Moment hierarchy for the spin-1/2 Heisenberg model on the simple cubic lattice

Spins 1/2 sit on the infinite simple cubic lattice. Its 3D cell has one site (A), and A(1,0,0) is A shifted by (1,0,0) cells. Each cell's three bonds are equivalent, with J = 1: A–A(1,0,0), A–A(0,1,0), A–A(0,0,1).
H = Σ J Sᵢ·Sⱼ counts each bond once, with ħ = 1. Bound the ground-state energy per site, e.

Bounds and proved ranges are rounded outwards (lower ends down, upper ends up), and a tiny safety margin can shift even round values. Gaps and percentages come from the printed numbers.

Let c be the mean of ⟨S·S⟩ over the bonds. Then e = 3c. Squares give a first bound. Their four-spin terms cancel by S×S = iS, and an unbonded pair is given its extreme S·S.
Let S be A's spin, and L the sum over A(1,0,0), A(−1,0,0), A(0,1,0), A(0,−1,0), A(0,0,1), A(0,0,−1). For U = −4S − 0.5 L + iS×L and V = 2 + S·L,
  0 ≤ U†·U + V² = 16 + 14S·L + L².
On average S·L = 6c and L² ≤ 12, so 84c ≥ −28.
Multiplying by 1/28 gives e ≥ −1.0000.

Any state bounds e from above. These repeat a unit along the given cell vectors, perhaps with commuting or disjoint gates on top, so that interval arithmetic can evaluate them on the infinite lattice.
optimized unit | repeated by | e ≤
two unentangled spins | (1,1,0) (1,0,1) (0,1,1) | −0.75 + 10⁻⁶
two spins with 6 commuting gates exp(−iθSᶻSᶻ), one a bond, in local axes | (1,1,0) (1,0,1) (0,1,1) | −0.8848
one 16-site cluster | (2,−2,0) (1,1,2) (1,1,−2) | −0.8376
one 16-site cluster joined by four 4-site gates | (2,−2,0) (1,1,2) (1,1,−2) | −0.8733

The matrix ⟨P†Q⟩ over any list of operators is positive semidefinite in every state. A ground state averaged over symmetries keeps its energy, so entries can be equated under translations and 48 point operations, and many vanish or coincide by spin symmetries and time reversal. Optimizing over the remaining entries, or moments, is a semidefinite program, whose dual certificate is verified in interval arithmetic. The list is centred on A, with 1 included, and reach is the sum of an operator's sites' distances from the centre, in bonds. For example, with A, A(1,0,0), A(−1,0,0) as sites 0 to 2, the matrix's real part, summed over components, includes
P \ Q | S₀ | S₁ | S₂ | iS₀×S₁ | iS₀×S₂
S₀ | 3/4 | c | c | −c | −c
S₁ | c | 3/4 | ⟨S₁·S₂⟩ | c | 0
S₂ | c | ⟨S₁·S₂⟩ | 3/4 | 0 | c
iS₀×S₁ | −c | c | 0 | 3/8 − (1/2)c | (1/2)⟨S₁·S₂⟩
iS₀×S₂ | −c | 0 | c | (1/2)⟨S₁·S₂⟩ | 3/8 − (1/2)c

rung | operators added (how many) | moments | e ≥ | relative gap to −0.8848 | seconds
1 | Sᵢ to reach 1 (7) | 3 | −2.2501 | 154% | <0.1
2 | Sᵢ to reach 3 (63) | 22 | −2.2501 | 154% | <0.1
3 | Sᵢ·Sⱼ on bonds to reach 5 (114) | 72 | −1.4301 | 62% | 0.2
4 | Sᵢ×Sⱼ on bonds to reach 5 (114) | 171 | −0.9537 | 7.8% | 0.8
5 | rank-2 SᵢSⱼ on bonds to reach 5 (114) | 171 | −0.9537 | 7.8% | 1
6 | products of spins two steps apart to reach 2 (99) | 354 | −0.9309 | 5.2% | 2
7 | three-spin products to reach 2 (60) | 374 | −0.9301 | 5.1% | 2
8 | Sᵢ to reach 4 (129); Sᵢ·Sⱼ on bonds to reach 7 (264); rank-2 SᵢSⱼ on bonds to reach 7 (264); three-spin products to reach 4 (228) | 1083 | −0.9234 | 4.4% | 12
Rank 2 is the symmetric traceless part of the tensor product, and pairs two steps apart get all three products. Three-spin products live on connected triples, as Sᵢ(Sⱼ·Sₖ) and Sᵢ·(Sⱼ×Sₖ). The levels of a six-arm star require 6c ≥ −2, but rungs 1, 2 and 3 have −4.500, −4.500 and −2.860. Rung 4 has −1.907.

Starting from rung 7's −0.9301, each group of operators is either dropped or extended by one shell, and the extensions' gains were used to choose rung 8:
operators | e ≥ if dropped | next reach (how many) | moments | e ≥ if extended
Sᵢ | −0.9544 | 4 (129) | 480 | −0.9269
Sᵢ·Sⱼ on bonds | −0.9302 | 7 (264) | 495 | −0.9301
Sᵢ×Sⱼ on bonds | −0.9468 | 7 (264) | 610 | −0.9247
rank-2 SᵢSⱼ on bonds | −0.9301 | 7 (264) | 731 | −0.9301
products of spins two steps apart | −0.9384 | 4 (513) | 892 | −0.9280
three-spin products | −0.9309 | 3 (180) | 432 | −0.9261
Dropping Sᵢ costs most, 0.0243 or 54% of that rung's gap. Of the extensions that were run, that of Sᵢ×Sⱼ on bonds gains most, 0.0054 or 12% of that rung's gap. Adding Sᵢ·Sⱼ on bonds gained 0.82 at first, but only 0.0001 of that is lost by dropping them now.

Rung 8 raises the −1.0000 worked out above to −0.9234, with a separate certificate that isn't printed. So −0.9234 ≤ e ≤ −0.8848, which is 0.1348 to 0.1734 below the unentangled state's −0.75. Quantum Monte Carlo on 1000 sites at temperature 1/40 gives an uncertified −0.9028 ± 0.0002, 53% of the way from the lower bound to the upper. Minimizing and maximizing a mean under rung 7 and e ≤ −0.8848 bounds it too.
symmetry-averaged mean | rung 8, uncertified | proved range
S·S on A–A(1,1,0) (2 steps) | 0.215 | 0.157 to 0.245
S·S on A–A(2,0,0) (2 steps) | 0.203 | 0.115 to 0.245
S·S on A–A(1,1,1) (3 steps) | −0.210 | −0.279 to −0.104
S·S on A–A(2,1,0) (3 steps) | −0.204 | −0.265 to −0.103
S·S on A–A(2,1,1) (4 steps) | 0.202 | 0.073 to 0.247

At other values of the spin S, rung 7 and a state with commuting gates, its repeating unit and angles chosen afresh for each row, give these bounds, beside the rung's uncertified means, all divided by S²:
S | e/S² ≥ | e/S² ≤ | relative gap | c | S·S on A–A(1,1,0)
1 | −3.3394 | −3.2601 | 2.4% | −1.11 | 0.93
3/2 | −3.2200 | −3.1712 | 1.5% | −1.07 | 0.95
2 | −3.1624 | −3.1275 | 1.1% | −1.05 | 0.96
5/2 | −3.1287 | −3.1016 | 0.87% | −1.04 | 0.97
3 | −3.1065 | −3.0844 | 0.72% | −1.04 | 0.98